Hydrogen in a three-quarter ball with a Neumann wall: local-energy bounds

In atomic units, H = −½∇² − 1/r acts in the 3D continuum region r < 6, 0 < φ < 3π/2, with ∂ψ/∂r = 0 at r = 6 and ψ = 0 on the flat part of the boundary. The wave function is regular at r = 0. Bound E, the lowest level with the angular factor (sin θ)^(2/3) sin(2φ/3), from both sides. Levels are counted within that sector.

Bounds are rounded outwards (lower ones down, upper ones up). Gaps come from the printed numbers.

The angular factor is an eigenfunction of the angular Laplacian with eigenvalue −10/9. Put r = 6x and write the radial function as r^(2/3) f(x). On 0 < x < 1,
  Hf = [−3x f″ − 10f′ − 36f]/(216x).
The boundary condition is f′(1) = −(2/3)f(1). If f > 0 inside, E lies between the extremes of the local energy e = Hf/f (Barta). For e to stay finite, f needs f′(0) = −(18/5)f(0) (the cusp).

For f = a₀ + a₁x + a₂x² that means 18a₀ + 5a₁ = 0 and 2a₀ + 5a₁ + 8a₂ = 0, so f = 5 − 18x + 10x². It has a zero between 0 and 1/2, since f(1/2) = −3/2, and gives no bound.

Degree 7 allows:
  f = 40 − 144x + 272x² − 337x³ + 293x⁴ − 173x⁵ + 62x⁶ − 10x⁷,
  f′ = −144 + 544x − 1011x² + 1172x³ − 865x⁴ + 372x⁵ − 70x⁶,
  f″ = 544 − 2022x + 3516x² − 3460x³ + 1860x⁴ − 420x⁵,
  216x·Hf = −1888x + 6384x² − 10136x³ + 8482x⁴ − 3072x⁵ − 272x⁶ + 360x⁷,
  e = (−944 + 3192x − 5068x² + 4241x³ − 1536x⁴ − 136x⁵ + 180x⁶)/(4320 − 15552x + 29376x² − 36396x³ + 31644x⁴ − 18684x⁵ + 6696x⁶ − 1080x⁷).
Expand both polynomials in x^j(1 − x)^(7 − j):
j | numerator | denominator | ratio
0 | −944 | 4320 | −0.2185
1 | −3416 | 14688 | −0.2326
2 | −5740 | 26784 | −0.2143
3 | −6259 | 28404 | −0.2204
4 | −4452 | 19980 | −0.2228
5 | −1922 | 9072 | −0.2119
6 | −532 | 2484 | −0.2142
7 | −71 | 324 | −0.2191
The denominators are positive, so f has no other zero and e is a weighted mean of the ratios. Rows 1 and 5, rounded outwards, prove −0.2326 ≤ E ≤ −0.2118. Subdivision sharpens that to −0.2230 ≤ E ≤ −0.2159, with e least near x = 0.21.

Degree 8 does better:
  f = 165 − 594x + 1121x² − 1414x³ + 1317x⁴ − 917x⁵ + 456x⁶ − 143x⁷ + 21x⁸,
  f′ = −594 + 2242x − 4242x² + 5268x³ − 4585x⁴ + 2736x⁵ − 1001x⁶ + 168x⁷,
  f″ = 2242 − 8484x + 15804x² − 18340x³ + 13680x⁴ − 6006x⁵ + 1176x⁶,
  216x·Hf = −7762x + 27516x² − 49188x³ + 53458x⁴ − 35388x⁵ + 11612x⁶ − 60x⁷ − 756x⁸,
  e = (−3881 + 13758x − 24594x² + 26729x³ − 17694x⁴ + 5806x⁵ − 30x⁶ − 378x⁷)/(17820 − 64152x + 121068x² − 152712x³ + 142236x⁴ − 99036x⁵ + 49248x⁶ − 15444x⁷ + 2268x⁸).
Expand both polynomials in x^j(1 − x)^(8 − j):
j | numerator | denominator | ratio
0 | −3881 | 17820 | −0.21779
1 | −17290 | 78408 | −0.22051
2 | −36956 | 170964 | −0.21616
3 | −49253 | 224424 | −0.21946
4 | −43099 | 196776 | −0.21903
5 | −25366 | 116748 | −0.21727
6 | −10146 | 46224 | −0.21950
7 | −2457 | 11232 | −0.21875
8 | −284 | 1296 | −0.21914
Rows 1 and 2, rounded outwards, prove −0.22052 ≤ E ≤ −0.21616. Subdivision sharpens that to −0.21914 ≤ E ≤ −0.21778, with e least at x = 1.

The next level in the sector is Δ ≈ 0.226 higher. Polynomials fitted to flatten e about a numerical solution's energy, checked exactly, give:
degree | lower | upper | gap/Δ | seconds
4 | −0.30 | −0.13 | 0.75 | 0.007
6 | −0.2218 | −0.2153 | 0.029 | 0.008
8 | −0.21874 | −0.21861 | 5.8e-4 | 0.01
10 | −0.2186737 | −0.2186721 | 7.1e-6 | 0.02
13 | −0.21867292954 | −0.21867292858 | 4.2e-9 | 0.03

At E ≈ −0.21867 the eigenfunction's series begins 1 − 3.6x + 6.80x² − 8.64x³ + 8.32x⁴ − 6.43x⁵, and f/165 begins 1 − 3.6x + 6.79x² − 8.57x³ + 7.98x⁴ − 5.56x⁵. The printed f of degree 8 has ⟨r⟩ ≈ 3.872, against 3.874 for the eigenfunction (both uncertified). Its bounds are 0.0060 Δ apart, while its mean energy is only 7.1e-7 Δ above E (from unrounded values).

The sector's lowest level of H + g/r is concave in g, with slope ⟨1/r⟩. Local-energy bounds put it above −0.215541 at g = 0.01, above −0.221829 at g = −0.01 and below −0.218672 at g = 0. The two chords give 0.3131 ≤ ⟨1/r⟩ ≤ 0.3157.